The first gap of a non-separable two-dimensional optical lattice, without searching the zone

An atom in the infinite continuum has H = −(∂x² + 1.5∂y²) + V, of period 2π in each coordinate, with

V = −0.6 C₁ − 0.6 C₂ − 0.2 C₃
C₁ = cos x
C₂ = cos y
C₃ = cos x cos y

All quantities are dimensionless, and Eₙ(k) is the nth Bloch level. Bound Δ = min E₂(k) − max E₁(k).

Bounds are rounded outwards (lower ones down, upper ones up). Percentages and bounds on Δ come from the printed numbers.

First compare with separable potentials. For factors in [−1, 1], a product falls short of 1 by at most the sum of their shortfalls, and is at most the mean of their squares. Both bounds are exact at the origin:

−1 + cos x + cos y ≤ C₃ ≤ 1/2 + (1/4) cos 2x + (1/4) cos 2y
V ≥ V₋ = −0.1 − 0.6 cos x − 0.05 cos 2x − 0.6 cos y − 0.05 cos 2y
V ≤ V₊ = 0.2 − 0.8 cos x − 0.8 cos y

Their bands are sums of one-dimensional bands, whose edges are periodic or antiperiodic levels. Leaving out the constants:

axis | V₋: band 1 starts above | V₋: band 2 starts above | V₊: band 1 ends below
x | −0.164 | 0.505 | −0.215
y | −0.116 | 0.646 | −0.071

So E₁ ≤ 0.2 − 0.215 − 0.071 = −0.086 and, exciting along x, E₂ ≥ −0.1 + 0.505 − 0.116 = 0.289. That proves Δ ≥ 0.375.

Next put walls at x, y = ±π. Every Bloch state is allowed by free (Neumann) walls, and every state within hard (Dirichlet) walls obeys any Bloch condition. So at all k, E₂ is at least the second free level N₂, and E₁ at most the first hard level D₁. The box's states separate by parity. Term by term, V ≥ v = −(0.6×1 + 0.6×1 + 0.2×1) = −1.4.

The factor cosⁿ(x/2) vanishes on the walls, and has ⟨−∂x²⟩ = n²/(8n − 4) and ⟨cos hx⟩ = n!²/[(n − h)!(n + h)!]. The product with n = 2 and 1 has kinetic energy 1/3 + 3/8, and ⟨C₁⟩ = 2/3, ⟨C₂⟩ = 1/2 and ⟨C₃⟩ = 1/3. So D₁ ≤ −0.058.

N₂ is the least of the second all-even free level and the other parities' lowest ones. To see how one is bounded, take the lowest that is odd only in x.

function | kinetic energy t | mean square
f₁ = sin(x/2) | 0.25 | 1/2
f₂ = sin(x/2) cos y | 1.75 | 1/4
f₃ = sin(3x/2) | 2.25 | 1/2
f₄ = sin(3x/2) cos y | 3.75 | 1/4
f₅ = sin(x/2) cos 2y | 6.25 | 1/4
f₆ = sin(3x/2) cos 2y | 8.25 | 1/4

C₁f₁ = −(1/2) f₁ + (1/2) f₃
C₂f₁ = f₂
C₃f₁ = −(1/2) f₂ + (1/2) f₄
Vf₁ = 0.3 f₁ − 0.5 f₂ − 0.3 f₃ − 0.1 f₄
C₁f₂ = −(1/2) f₂ + (1/2) f₄
C₂f₂ = (1/2) f₁ + (1/2) f₅
C₃f₂ = −(1/4) f₁ + (1/4) f₃ − (1/4) f₅ + (1/4) f₆
Vf₂ = −0.25 f₁ + 0.3 f₂ − 0.05 f₃ − 0.3 f₄ − 0.25 f₅ − 0.05 f₆

Orthogonal to f₁ and f₂, H ≥ t + v ≥ 2.25 − 1.4 = 0.85. So E = 0.28 is a lower bound if the Schur complement of H − E on f₁ and f₂ is nonnegative. Each other function lowers that by at most the product of its couplings over t + v − E, which leaves 1/2 × [[a, b], [b, c]], with
a = 0.27 − 0.09/0.57 − 0.005/2.07 ≥ 0.109
c = 0.885 − 0.0025/0.57 − 0.045/2.07 − 0.03125/4.57 − 0.00125/6.57 ≥ 0.851
|b| = |−0.25 − 0.015/0.57 − 0.015/2.07| ≤ 0.284
As a > 0 and ac ≥ b², this level is at least 0.28. That is no better than the 0.289 from V₋.

In large bases of sines and cosines, Ritz's method and a Schur complement, with V ≥ −1.4 on the omitted functions, give:

walls | first function | its energy | lowest level | second level
free | 1 | 0 | [−0.310, −0.309] | [1.029, 1.030]
free | sin(y/2) | 0.675 | [0.516, 0.517] | –
free | sin(x/2) | 0.55 | [0.40464, 0.40465] | –
free | sin(x/2) sin(y/2) | 1.175 | [1.113, 1.114] | –
hard | cos(x/2) cos(y/2) | −0.025 | [−0.11567, −0.11566] | –

So N₂ ≥ 0.40464, from the sin(x/2) level, D₁ ≤ −0.11566, and Δ ≥ 0.52030. Conversely, E₂ ≤ 0.40465 at k = (1/2, 0) and E₁ ≥ −0.11567 at (1/2, 1/2), so Δ ≤ 0.52032. Reflected in the walls, a box's states are Bloch states, and here the walls lose nothing within the precision. Smaller bases, with at least one function for each level, fall short of that upper bound on Δ as follows.

kinetic energy up to | free functions | N₂ ≥ | D₁ ≤ | Δ ≥ | relative shortfall | time
1 | 5 | −0.18 | −0.02 | −0.16 | 131% | 20 ms
2.5 | 10 | 0.39 | −0.02 | 0.41 | 21% | 40 ms
5 | 17 | 0.4042 | −0.1123 | 0.5165 | 0.73% | 12 ms
10 | 33 | 0.40464 | −0.11564 | 0.52028 | 0.0077% | 10 ms

Moving one pair of walls to 0 and 2π gives N₂ ≥ −0.25 and D₁ ≤ 0.58 for x; N₂ ≥ −0.171 and D₁ ≤ 0.599 for y. Each of these fails to separate the bands.